Choosing N-representability conditions beyond P, Q and G: 6 electrons in 6 orbitals of the molecule C=C(C)O with its C1–C2 bond stretched to 3.25 Å

The molecule C₃H₆O (SMILES C=C(C)O, with its heavy atoms numbered from the left), with its C1–C2 bond stretched from 1.32 to 3.25 Å. Its heavy atoms lie in the xy plane. Bond lengths in Å: C2–O 1.37. We keep 6 electrons in 6 atom-centred combinations of RHF/6-31G orbitals, and freeze the other 26. They are 1 = sp(C2→O), 2 = sp(O→C2), 3 = pz(O), 4 = sp(C2), 5 = pz(C2), 6 = p(C1).

H = Σ h_pq E_pq + ½ Σ (pq|rs)(E_pq E_rs − δ_qr E_ps), where E_pq = a_p†a_q + b_p†b_q, and a and b annihilate up and down electrons. Our bounds are for this finite model, defined by these rounded integrals, with h_pq = h_qp, (pq|rs) = (qp|rs) = (rs|pq) and all others zero. All energies are in millihartree.
h11 = −2884, h22 = −3654, h33 = −3112, h44 = −2555, h55 = −2505, h66 = −872, h12 = −551, h14 = −219, h16 = −1, h24 = −15, h26 = −1, h35 = −84, h46 = 41
(11|11) = 772, (11|22) = 538, (11|33) = 419, (11|44) = 557, (11|55) = 608, (11|66) = 173, (22|22) = 1045, (22|33) = 784, (22|44) = 353, (22|55) = 395, (22|66) = 145, (33|33) = 794, (33|44) = 298, (33|55) = 334, (33|66) = 137, (44|44) = 666, (44|55) = 553, (44|66) = 216, (55|55) = 622, (55|66) = 177, (66|66) = 638
(12|12) = 17, (13|13) = 5, (14|14) = 53, (15|15) = 57, (23|23) = 78, (24|24) = 6, (25|25) = 2, (34|34) = 1, (35|35) = 4, (45|45) = 76, (46|46) = 2
(11|12) = 31, (11|14) = 38, (11|16) = −3, (11|24) = 4, (11|26) = 1, (11|35) = −1, (11|46) = 6, (22|12) = 13, (22|14) = 45, (22|16) = −2, (22|24) = −42, (22|26) = 2, (22|35) = −9, (22|46) = 2, (33|12) = −2, (33|14) = 34, (33|16) = −2, (33|24) = −31, (33|26) = 2, (33|35) = −14, (33|46) = 1, (44|12) = −4, (44|16) = 1, (44|24) = 21, (44|35) = −9, (44|46) = 3, (55|12) = 8, (55|14) = 14, (55|16) = −2, (55|24) = 12, (55|35) = −7, (55|46) = 4, (66|12) = −1, (66|14) = −4, (66|24) = 5, (66|26) = −1, (66|35) = −1, (66|46) = 11
(12|14) = 10, (12|24) = −1, (12|35) = 5, (13|15) = 8, (13|23) = 6, (13|25) = 2, (13|45) = 6, (14|16) = 1, (14|24) = −8, (14|35) = 3, (14|46) = 1, (15|23) = 17, (15|25) = 3, (15|45) = 32, (23|25) = 3, (23|34) = −4, (23|45) = 9, (25|45) = 5, (34|45) = −3

How cheaply can we bound the energy E of the lowest singlet to within 0.2? The variational 2-RDM (two-electron reduced density matrix) lower bound, or bootstrap, is a semidefinite program. Its unknowns are the one- and two-body moments (expectation values), and it minimizes ⟨H⟩ under conditions that the true state meets. The moments that it finds, the minimizer, need not be those of any state. They can be taken real, and averaged over spin rotations and the changes of orbitals' signs that leave H unchanged. We start with the sum rules ⟨N⟩ = 6, ⟨E_pq N⟩ = 6⟨E_pq⟩ and ⟨S²⟩ = 0, and with ⟨O†O⟩ ≥ 0 for every O that removes two electrons (the P condition), adds two (Q) or moves one (G). At each step we try further conditions, going on to larger ones, up to a limit, if none gains much. We shortlist them by their results, and from that list keep the cheapest that meets the target, or else the cheapest that gains at least half as much as the best.

For orbital 1, say, α1 = a1†a1, β1 = b1†b1, α1′ = 1 − α1, n1 = E11, m1 = 2 − n1, q1 = n1 − 1, S1 is its spin, and z1, s1 and d1 project on zero, single and double occupation. A configuration lists the number of electrons in each orbital. The upper bound comes from a trial state, here the lowest singlet eigenvector, at −11670.929. Its main configurations, with their weights rounded down, are 112200 36.9%, 022200 24.3%, 021210 13.4%, 111210 10.4%, 202200 7.1%, 112101 1.5%. Numbers are computed in floating point unless they are called proved. Proved bounds are rounded outwards. Unproved energies and gains can be off by 1 in their last digit, as we round them so that they add up. Working uses the printed numbers, an expectation value given without working uses the unrounded moments, and a 0 may be a small number rounded.

Step 1. P, Q and G give −11673.940, which leaves a gap of 3.011. We show a few of the moments, rounded, in units of 10⁻⁴. We mostly pick ones that differ a lot from the trial state's, or that a test below depends on.
moment | meaning | trial state | minimizer
m3m4 | holes in pz(O) times holes in sp(C2) | 185 | 351
m3n5 | holes in pz(O) times electrons in pz(C2) | 2903 | 2986
m3n6 | holes in pz(O) times electrons in p(C1) | 161 | 268
S2·S3 | spin correlation of sp(O→C2) and pz(O) | 53 | 91
S5·S6 | spin correlation of pz(C2) and p(C1) | −12 | −59
E64 | an electron from sp(C2) to p(C1) | −2860 | −2917
E14² | a pair from sp(C2) to sp(C2→O) | −338 | −548
Against the trial state, the minimizer changes the terms of H that move no electrons by −2.05. Among the others, it saves most on moving a pair from sp(C2) to sp(C2→O) (−1.12), then an electron from sp(C2) to p(C1) (−0.62), then an electron from sp(C2) to sp(C2→O) (−0.55).

To find the numbered tests, we scan thousands of simple inequalities at the minimizer, and pick a few that it breaks, favouring short ones with a large estimated gain. For contrast, we sometimes add one that it meets.

Erdahl's T2 condition is ⟨O†O + OO†⟩ ≥ 0 for any sum O of products of a creator followed by two annihilators. The three-body terms cancel.
(1) This tests the amplitude for moving a pair from sp(C2) to pz(C2) with the T2 operators u = b4†a3a5, v = b4†a4a6 and w = b5†a3a4, writing (u,v) for ⟨u†v + vu†⟩.
(u,u) = ⟨α3β4′α5 + α3′β4α5′⟩ = ⟨½ m3 − ¼ m3m4 − ¼ m3n5 + ¼ m4n5 + ⅓ S3·S4 + ⅓ S3·S5 + ⅓ S4·S5⟩ = ½(2854) − ¼(351) − ¼(2986) + ¼(831) + ⅓(−33) + ⅓(−2021) + ⅓(31) ≈ 126
(v,v) = ⟨α4β4′α6 + α4′β4α6′⟩ = ⟨½ m4 − z4 + ⅔ S4·S6⟩ = ½(816) − 166 + ⅔(−345) = 12
(w,w) = ⟨α3α4β5′ + α3′α4′β5⟩ = ⟨1 − ½ m3 − ½ m4 − ½ n5 + ¼ m3m4 + ¼ m3n5 + ¼ m4n5 + ⅓ S3·S4 + ⅓ S3·S5 + ⅓ S4·S5⟩ = 10000 − ½(2854) − ½(816) − ½(3114) + ¼(351) + ¼(2986) + ¼(831) + ⅓(−33) + ⅓(−2021) + ⅓(31) ≈ 6976
(u,v) = ⟨a4†a6†a5a3⟩ = ⟨⅙ E43E65 − ⅙ E63E45⟩ = ⅙(−180) − ⅙(−137) ≈ −7.2
(u,w) = ⟨−a5†b5†b4a4⟩ = ⟨−½ E54²⟩ = −½(−1951) = 975.5
(v,w) = ⟨a6†b5†b4a3⟩ = ⟨⅙ E53E64 + ⅓ E63E54⟩ = ⅙(−2366) + ⅓(779) ≈ −135
For O = 7u − 4v − w, (O,O) = 49(126) + 16(12) + 6976 − 56(−7.2) − 14(975.5) + 8(−135) ≈ −992, which is impossible. The trial state gives 465. Mixing in 992/1457 ≈ 68% of the trial state would repair it, so alone it can close at most that much of the gap.

(2) An odd number of electrons in pz(O), pz(C2) and p(C1) leaves a net spin. With Y = m3 − n5 − n6 + 1 and T = S3 + S5 + S6, Y + 2Tz is odd, so its square is at least 1, and averaging over rotations gives 3Y² + 4T² ≥ 3.
⟨Y²⟩ = ⟨1 + 3 m3 − n5 − n6 + 2 z3 + 2 d5 + 2 d6 − 2 m3n5 − 2 m3n6 + 2 n5n6⟩ = 10000 + 3(2854) − 3114 − 528 + 2(59) + 2(189) + 2(0) − 2(2986) − 2(268) + 2(275) = 9458
⟨T²⟩ = ⟨¾ s3 + ¾ s5 + ¾ s6 + 2 S3·S5 + 2 S3·S6 + 2 S5·S6⟩ = ¾(2737) + ¾(2736) + ¾(527) + 2(−2021) + 2(8) + 2(−59) = 356
⟨3Y² + 4T² − 3⟩ = 3(9458) + 4(356) − 30000 = −202, which is impossible. The trial state gives 81. So alone it can close at most 202/283 ≈ 71% of the gap.

T1 is like T2, but for products of three annihilators. T2′ extends T2 by letting each of its two squares add its own single annihilators, on any of the same orbitals, to O. Braces limit O to some orbitals. Three sets in braces give the orbitals for each of O's three factors. Doublet or quartet limits O to that spin.
A condition's cost is its number of Lagrange multipliers: one for an equation or inequality, and r(r + 1)/2 for each spin block with r rows, which makes 2034 for P, Q and G. Its least eigenvalue is that of its matrix at the current minimizer, in the moments' units, with a row for each distinct product of operators. Its gain is the rise in the bound when we add it and solve again.
To search for good orbitals for a type of condition, we estimate the gains of many choices, solve with up to three of the most promising, and list the best. Other candidates may just take the orbitals of a numbered test. In all we solve with 13 conditions, and list 7.
condition | cost | least eigenvalue | gain
(1) alone | 1 | – | 0.052
(2) alone | 1 | – | 0.050
(2) for every choice of orbitals | 20 | – | 0.052
T2′ on {1,2} | 81 | 3.5 | 0.000
quartet T2 on {1,2,4}†{1,4,6}{2,4,6} | 171 | −18 | 0.453
quartet T1 | 210 | −18 | 0.705
T1 on {1,2,4,5} | 220 | −24 | 0.471
We keep quartet T2 on {1,2,4}†{1,4,6}{2,4,6}, and the gap falls to 2.558.

Step 2.
moment | meaning | trial state | minimizer
m3m4 | holes in pz(O) times holes in sp(C2) | 185 | 328
m3n5 | holes in pz(O) times electrons in pz(C2) | 2903 | 2991
S2·S5 | spin correlation of sp(O→C2) and pz(C2) | −56 | −98
S5·S6 | spin correlation of pz(C2) and p(C1) | −12 | −51
E14² | a pair from sp(C2) to sp(C2→O) | −338 | −506

(3) This tests the amplitude for moving a pair from sp(C2) to pz(C2) with the T1 operators u = a3a5b5, v = a3b3a5 and w = a3a4b4.
(u,u) = ⟨α3α5β5 + α3′α5′β5′⟩ = ⟨½ m3 + d5 − ½ m3n5⟩ = 121
(v,v) = ⟨α3β3α5 + α3′β3′α5′⟩ = ⟨½ n5 + z3 − ½ m3n5⟩ = 116
(w,w) = ⟨α3α4β4 + α3′α4′β4′⟩ = ⟨1 − ½ m3 − m4 + z4 + ½ m3m4⟩ = 8097
(u,v) = ⟨b5†b3α3′ − b5†b3α5⟩ = ⟨−½ E53n5 + ½ E53m3⟩ = −3
(u,w) = ⟨a5†b5†b4a4⟩ = ⟨½ E54²⟩ = −973
(v,w) = ⟨−a5†b3†b4a4⟩ = ⟨−½ E34E54⟩ = −411
For O = 7u + 3v + w, (O,O) = 49(121) + 9(116) + 8097 + 42(−3) + 14(−973) + 6(−411) = −1144, which is impossible. The trial state gives 187.

(4) This tests the amplitude for moving a pair from sp(C2) to pz(C2) with the T2 operators u = b4†a3a5, v = b4†a4a6 and w = b5†a3a4.
(u,u) = ⟨α3β4′α5 + α3′β4α5′⟩ = ⟨½ m3 − ¼ m3m4 − ¼ m3n5 + ¼ m4n5 + ⅓ S3·S4 + ⅓ S3·S5 + ⅓ S4·S5⟩ = 121
(v,v) = ⟨α4β4′α6 + α4′β4α6′⟩ = ⟨½ m4 − z4 + ⅔ S4·S6⟩ = 13
(w,w) = ⟨α3α4β5′ + α3′α4′β5⟩ = ⟨1 − ½ m3 − ½ m4 − ½ n5 + ¼ m3m4 + ¼ m3n5 + ¼ m4n5 + ⅓ S3·S4 + ⅓ S3·S5 + ⅓ S4·S5⟩ = 6975
(u,v) = ⟨a4†a6†a5a3⟩ = ⟨⅙ E43E65 − ⅙ E63E45⟩ = −10
(u,w) = ⟨−a5†b5†b4a4⟩ = ⟨−½ E54²⟩ = 973
(v,w) = ⟨a6†b5†b4a3⟩ = ⟨⅙ E53E64 + ⅓ E63E54⟩ = −125
For O = 7u − 2v − w, (O,O) = 49(121) + 4(13) + 6975 − 28(−10) − 14(973) + 4(−125) = −886, which is impossible. The trial state gives 337.

We can ask that a few orbitals have a positive reduced density matrix, with only the electron numbers and spins that the other orbitals can complete. Its higher moments are new unknowns, shared with any other condition on those orbitals. A density matrix has a row for each allowed state. Higher moments are chosen to make the least eigenvalue as large as possible, even where kept conditions share them.
We solve with 17 conditions, and list 9.
condition | cost | least eigenvalue | gain
(3) alone | 1 | – | 0.118
(3) with any coefficients | 6 | −19 | 0.119
(4) with any coefficients | 6 | −16 | 0.070
T2′ on {1,2} | 81 | 3.6 | 0.000
density matrix of {1,2,4} | 105 | −0.92 | 0.471
quartet T1 | 210 | −10 | 0.404
T1 on {1,2,4,5} | 220 | −20 | 0.386
quartet T2 on {2,4,5,6}†{1,3,5}{2,3,5} | 300 | −18 | 0.207
T2 on {4,5}†{3,4}{4,5,6} | 308 | −17 | 0.074
We keep the density matrix of {1,2,4}, and the gap falls to 2.087.

Step 3.
moment | meaning | trial state | minimizer
m4n6 | holes in sp(C2) times electrons in p(C1) | 438 | 540
S3·S4 | spin correlation of pz(O) and sp(C2) | −9 | −36
S5·S6 | spin correlation of pz(C2) and p(C1) | −12 | −42
E64 | an electron from sp(C2) to p(C1) | −2860 | −2926
E14² | a pair from sp(C2) to sp(C2→O) | −338 | −412

(5) This tests the amplitude for moving a pair from sp(C2) to pz(C2) with the T1 operators u = a4b4a6, v = a4a6b6, w = a5b5a6 and x = a1b1a6.
(u,u) = ⟨α4β4α6 + α4′β4′α6′⟩ = ⟨½ n6 + z4 − ½ m4n6⟩ = 141
(v,v) = ⟨α4α6β6 + α4′α6′β6′⟩ = ⟨½ m4 + d6 − ½ m4n6⟩ = 128
(w,w) = ⟨α5β5α6 + α5′β5′α6′⟩ = ⟨1 − n5 − ½ n6 + d5 + ½ n5n6⟩ = 6948
(x,x) = ⟨α1β1α6 + α1′β1′α6′⟩ = ⟨½ − ½ q1 − ½ s1 + ½ q1n6⟩ = 3959
(u,v) = ⟨b6†b4α4′ − b6†b4α6⟩ = ⟨−½ E64n6 + ½ E64m4⟩ = −2
(u,w) = ⟨a5†b5†b4a4⟩ = ⟨½ E54²⟩ = −990
(u,x) = ⟨a1†b1†b4a4⟩ = ⟨½ E14²⟩ = −206
(v,w) = ⟨−a5†b5†b6a4⟩ = ⟨−½ E54E56⟩ = −146
(v,x) = ⟨−a4†b6†b1a1⟩ = ⟨−½ E41E61⟩ = −29
(w,x) = ⟨a5†b5†b1a1⟩ = ⟨½ E51²⟩ = −11
For O = 20u + 4v + 3w + x, (O,O) = 400(141) + 16(128) + 9(6948) + 3959 + 160(−2) + 120(−990) + 40(−206) + 24(−146) + 8(−29) + 6(−11) = −6223, which is impossible. The trial state gives 1624. So alone it can close at most 6223/7847 ≈ 79% of the gap.

We solve with 26 conditions, and list 11.
condition | cost | least eigenvalue | gain
(5) alone | 1 | – | 0.153
T2′ on {1,2} | 81 | 4.7 | 0.000
density matrix of {1,2,5} | 105 | −0.47 | 0.184
quartet T1 | 210 | −7.4 | 0.296
T1 on {1,4,5,6} | 220 | −17 | 0.226
quartet T2 on {3,4,5,6} | 300 | −22 | 0.321
T2′ on {3,4,5} | 606 | −11 | 0.062
T2′ on {3,4,5}†{3,4}{5,6} | 606 | −17 | 0.194
density matrix of {1,2,3,4} | 860 | −0.56 | 1.058
T1 on {1,2,3,4,5} | 875 | −19 | 0.690
T2′ on {3,4,5}†{3,5}{1,4,5,6} | 1771 | −22 | 0.414
We keep the density matrix of {1,2,3,4}, and the gap falls to 1.029.

Step 4.
moment | meaning | trial state | minimizer
m3m4 | holes in pz(O) times holes in sp(C2) | 185 | 237
S3·S5 | spin correlation of pz(O) and pz(C2) | −1992 | −2024
S4·S5 | spin correlation of sp(C2) and pz(C2) | 7 | 19
S5·S6 | spin correlation of pz(C2) and p(C1) | −12 | −25
E64 | an electron from sp(C2) to p(C1) | −2860 | −2918
Against the trial state, the minimizer changes the terms of H that move no electrons by −0.04. Among the others, it saves most on moving an electron from sp(C2) to p(C1) (−0.62), then an electron from pz(O) to pz(C2) (−0.53), then an electron from sp(C2) to sp(C2→O) (−0.30).

(6) This tests the amplitude for moving a pair from sp(C2) to pz(C2) with the T2 operators u = b4†a3a5, v = b5†a3a4 and w = b6†a3a5.
(u,u) = ⟨α3β4′α5 + α3′β4α5′⟩ = ⟨½ m3 − ¼ m3m4 − ¼ m3n5 + ¼ m4n5 + ⅓ S3·S4 + ⅓ S3·S5 + ⅓ S4·S5⟩ = 141
(v,v) = ⟨α3α4β5′ + α3′α4′β5⟩ = ⟨1 − ½ m3 − ½ m4 − ½ n5 + ¼ m3m4 + ¼ m3n5 + ¼ m4n5 + ⅓ S3·S4 + ⅓ S3·S5 + ⅓ S4·S5⟩ = 6962
(w,w) = ⟨α3α5β6′ + α3′α5′β6⟩ = ⟨½ n5 − ¼ m3n5 + ¼ m3n6 − ¼ n5n6 + ⅓ S3·S5 + ⅓ S3·S6 + ⅓ S5·S6⟩ = 137
(u,v) = ⟨−a5†b5†b4a4⟩ = ⟨−½ E54²⟩ = 1000
(u,w) = ⟨b6†b4α3′ − b6†b4α5⟩ = ⟨⅓ E64m3 − ⅓ E64n5 − ⅙ E63E34 − ⅙ E54E65⟩ = 4
(v,w) = ⟨−a5†b5†b6a4⟩ = ⟨−½ E54E56⟩ = −144
For O = 7u − v − w, (O,O) = 49(141) + 6962 + 137 − 14(1000) − 14(4) + 2(−144) = −336, which is impossible. The trial state gives 158. So alone it can close at most 336/494 ≈ 68% of the gap.

Three-positivity is ⟨O†O⟩ ≥ 0 for every O with terms of degree one and three, with the three-body moments as new unknowns.
We solve with 9 conditions, and list 5.
condition | cost | least eigenvalue | gain
(6) alone | 1 | – | 0.061
T1 on {1,4,5,6} | 220 | −5.6 | 0.083
T1 on {1,2,3,4,5} | 875 | −9.0 | 0.277
three-positivity on {3,4,5} | 1094 | −7.8 | 0.081
density matrices of {1,2,3,5} and {3,4,5,6} | 1720 | −0.42 | 0.391
We keep T1 on {1,2,3,4,5}, and the gap falls to 0.752.

Step 5. The unit is now 10⁻⁵.
moment | meaning | trial state | minimizer
S3·S4 | spin correlation of pz(O) and sp(C2) | −92 | −208
S4·S5 | spin correlation of sp(C2) and pz(C2) | 68 | 192
S5·S6 | spin correlation of pz(C2) and p(C1) | −121 | −214
E53 | an electron from pz(O) to pz(C2) | 65613 | 65737
E64 | an electron from sp(C2) to p(C1) | −28604 | −29051

(7) The spin of pz(O) can couple to pz(C2) only while that holds one electron, and S3·S5 is −¾ in a singlet and ¼ in a triplet. So S3·S5 ≥ −¾ s5.
⟨¾ s5 + S3·S5⟩ = ¾(26937) + (−20186) = 16.75, so it holds. The trial state gives 61.

We solve with 16 conditions, and list 8.
condition | cost | least eigenvalue | gain
(7) alone | 1 | – | 0.000
density matrix of {3,4,5} | 105 | −1.1 | 0.029
density matrix of {1,3,4,5} | 860 | −2.2 | 0.576
three-positivity on {3,4,5} | 1094 | −3.9 | 0.006
quartet T2 on {1,2,3,4,5,6}†{1,3,4,5}{2,3,4,5} | 1830 | −53 | 0.198
all of T1 | 2695 | −73 | 0.297
quartet T2 on {1,2,4,5,6}†{1,3,4,5,6}{2,3,4,5,6} | 2850 | −59 | 0.243
T2 on {1,2,3,4,5,6}†{3,5}{2,4,5,6} | 4998 | −46 | 0.095
The last addition has cut the gain of three-positivity on {3,4,5} from 0.081 to 0.006. We keep the density matrix of {1,3,4,5}, and the gap falls to 0.176.

These five additions cost 2871, and meet the target. Leaving out each addition in turn would lose 0.000, 0.000, 0.882, 0.091 and 0.576. So quartet T2 on {1,2,4}†{1,4,6}{2,4,6}, the costliest that the target can spare, could now be dropped, which would save 171 and leave a gap of 0.176. For comparison, P, Q and G would leave 0.788 with all of T1 at a cost of 2695, or 0.065 with all of T2′ at a cost of 30201.

For the conditions that we kept, the Lagrange multipliers write H as a constant plus terms with nonnegative expectation values (a sum-of-squares certificate, too long to print). Rounding them and the trial state, checking in exact arithmetic and rounding the result outwards proves −11671.106 ≤ E ≤ −11670.929.
Evaluating the certificate in the trial state shows where the remaining gap is, rounded so as to add up: 0.007 in P, 0.022 in Q, 0.064 in G, 0.002 in the density matrix of {1,2,4}, 0.015 in the density matrix of {1,2,3,4}, 0.036 in T1 on {1,2,3,4,5} and 0.030 in the density matrix of {1,3,4,5}. The other condition has under 0.001.